Bounds on the magnetization curve of the spin-1/2 Heisenberg antiferromagnet on a bond-depleted square lattice, J = (1, 1, 1)

Spins 1/2 sit on an infinite square lattice with 3/8 of its bonds removed. Its 2D cell has four sites (A, B1, B2, C), and A(1,0) is A shifted by (1,0) cells. Each cell's five bonds form three symmetry classes:
class 1, J₁ = 1: A–A(1,0) (making chains)
class 2, J₂ = 1: A–B1, A–B2 (making three-site paths)
class 3, J₃ = 1: B1–C, B2–C(0,−1) (making three-site paths)
H = Σ J Sᵢ·Sⱼ − h Σ Sᶻᵢ counts each bond once, with ħ = 1. Bound the ground-state energy per site e at every h ≥ 0, and the field h* at which all spins become polarized.

Decimal bounds and ranges are rounded outwards (lower ends down, upper ends up). Gaps and the trial energy's size come from the rounded bounds.

Let c₁, c₂, c₃ be the mean of ⟨S·S⟩ over each class, and m that of ⟨Sᶻ⟩, which by site letter is m = (1/4)m(A) + (1/2)m(B) + (1/4)m(C). Then e = (1/4)c₁ + (1/2)c₂ + (1/2)c₃ − hm. A piece with total spin T has Tᶻ ≤ T, so any rising line under its levels, plotted against T, is an operator inequality in Tᶻ. Averaged over the piece's symmetry copies, it holds for these means in any state. S₁, S₂, … are a piece's spins as listed, and a sum of spins shares its letter with its quantum number.

The bond A–A(1,0) has levels −3/4, 1/4 at T = 0, 1, so c₁ ≥ max[−3/4, 2m(A) − 3/4].
The bond A–B1 likewise gives c₂ ≥ max[−3/4, m(A) + m(B) − 3/4].
The bond B1–C likewise gives c₃ ≥ max[−3/4, m(B) + m(C) − 3/4].
(a) On the four-arm star {A, B1, B2, A(1,0), A(−1,0)}, K = S₂+S₃+S₄+S₅ and T = S₁+K give S₁·K = (1/2)T(T+1) − (1/2)K(K+1) − 3/8. Its lowest level for each T is −1, −3/2, 1 at T = 1/2, 3/2, 5/2, and Tᶻ averages to 3m(A) + 2m(B). So
  2c₁ + 2c₂ ≥ max[−3/2, (15/2)m(A) + 5m(B) − 21/4].
(b) On the two-arm star {A, B1, B2}, K = S₂+S₃ and T = S₁+K give S₁·K = (1/2)T(T+1) − (1/2)K(K+1) − 3/8. Its lowest level for each T is −1, 1/2 at T = 1/2, 3/2, and Tᶻ averages to m(A) + 2m(B). So
  2c₂ ≥ max[−1, (3/2)m(A) + 3m(B) − 7/4].
(c) The two-arm star {C, B1, B2(0,1)} has the levels of (b), and Tᶻ averages to 2m(B) + m(C). So
  2c₃ ≥ max[−1, 3m(B) + (3/2)m(C) − 7/4].

Minimizing e under these, with c₁ ≤ 1/4, c₂ ≤ 1/4, c₃ ≤ 1/4, |m(A)| ≤ 1/2, |m(B)| ≤ 1/2 and |m(C)| ≤ 1/2, gives a broken line:
h | optimal c₁, c₂, c₃ | optimal m(A), m(B), m(C) | e ≥
0 to 1 | −1/4, −1/2, −1/2 | 1/4, 0, 1/4 | −9/16 − (1/8)h
1 to 20/11 | −5/12, −1/3, −1/2 | 1/6, 1/4, 0 | −25/48 − (1/6)h
20/11 to 2 | −13/28, −2/7, −2/7 | 1/7, 9/28, 1/7 | −45/112 − (13/56)h
2 to 17/8 | −13/28, −2/7, 1/14 | 1/7, 9/28, 1/2 | −25/112 − (9/28)h
17/8 to 7/2 | −29/44, −1/11, 1/4 | 1/22, 1/2, 1/2 | −15/176 − (17/44)h
above 7/2 | 1/4, 1/4, 1/4 | 1/2, 1/2, 1/2 | 5/16 − (1/2)h
As e is concave in h, and its slope is at least −1/2, only the corners need proof, each by a positive combination of the inequalities. For example:
  h = 0: e = (1/4)(c₁ + c₂) + (1/4)c₂ + (1/2)c₃ ≥ −3/16 − 1/8 − 1/4 = −9/16
  h = 2: e = (3/28)(c₁ − 2m(A)) + (1/14)(c₂ − m(A) − m(B)) + (1/2)(c₃ − m(B) − m(C)) + (1/7)(c₁ + c₂) + (1/14)(4c₂ − 3m(A) − 6m(B)) ≥ −9/112 − 3/56 − 3/8 − 3/28 − 1/4 = −97/112
  h = 7/2: e = (1/2)(−m(B)) + (3/8)(−m(C)) + (1/4)(c₁ − 2m(A)) + (1/2)(c₃ − m(B) − m(C)) + (1/8)(4c₂ − 3m(A) − 6m(B)) ≥ −1/4 − 3/16 − 3/16 − 3/8 − 7/16 = −23/16

Trial states give upper bounds. In the cone state the spins have azimuth 0° at A, 180° at B1, 180° at B2, 0° at C, advancing by 180° and 0° per cell along the axes, and one polar angle θ. So e ≤ −(5/16) sin²θ + (5/16) cos²θ − (1/2)h cos θ, which is least at cos θ = (2/5)h, up to 1.
State 1 has all spins up: c₁ = 1/4, c₂ = 1/4, c₃ = 1/4 and m = 1/2, so e ≤ 5/16 − (1/2)h.

The pieces are added one at a time below. Gaps are relative to 0.312, the size of the trial energy at h = 0. The last column is what the inequalities allow once e is at most the trial energy, before that is rounded.
h | e ≥ from bonds | with (a) | with (b) | with (c) | e ≤ | gap | m over its saturated value
0 | −0.938 | −0.750 | −0.688 | −0.563 | −0.312 (cone) | 80% | ≤ 0.56
0.5 | −0.938 | −0.750 | −0.719 | −0.625 | −0.337 (cone) | 92% | ≤ 0.70
1 | −0.938 | −0.750 | −0.750 | −0.688 | −0.412 (cone) | 88% | ≤ 0.82
1.5 | −0.938 | −0.823 | −0.809 | −0.771 | −0.537 (cone) | 75% | ≤ 0.90
2 | −0.938 | −0.896 | −0.867 | −0.867 | −0.712 (cone) | 50% | 0.15 to 0.97
2.5 | −1.125 | −1.094 | −1.052 | −1.052 | −0.937 (state 1) | 37% | 0.33 to 1.00
3 | −1.313 | −1.292 | −1.245 | −1.245 | −1.187 (state 1) | 19% | 0.64 to 1.00

Above h = 7/2 the lower bound equals the polarized state's energy, so h* ≤ 7/2. The cone is lower than that state up to h = 5/2. Small tilts εu, with u = 8, −2, −2, 1 on A, B1, B2, C and reversed with each step along the first axis, do better. As Σ(uᵢ − uⱼ)² is 256, 200 and 18 by class, they change a cell's energy by ε²/2 times hΣSᵢuᵢ² − ΣJSᵢSⱼ(uᵢ − uⱼ)² = (73/2)h − 237/2, which is negative for h < 237/73. So 3.246 ≤ h* ≤ 3.500.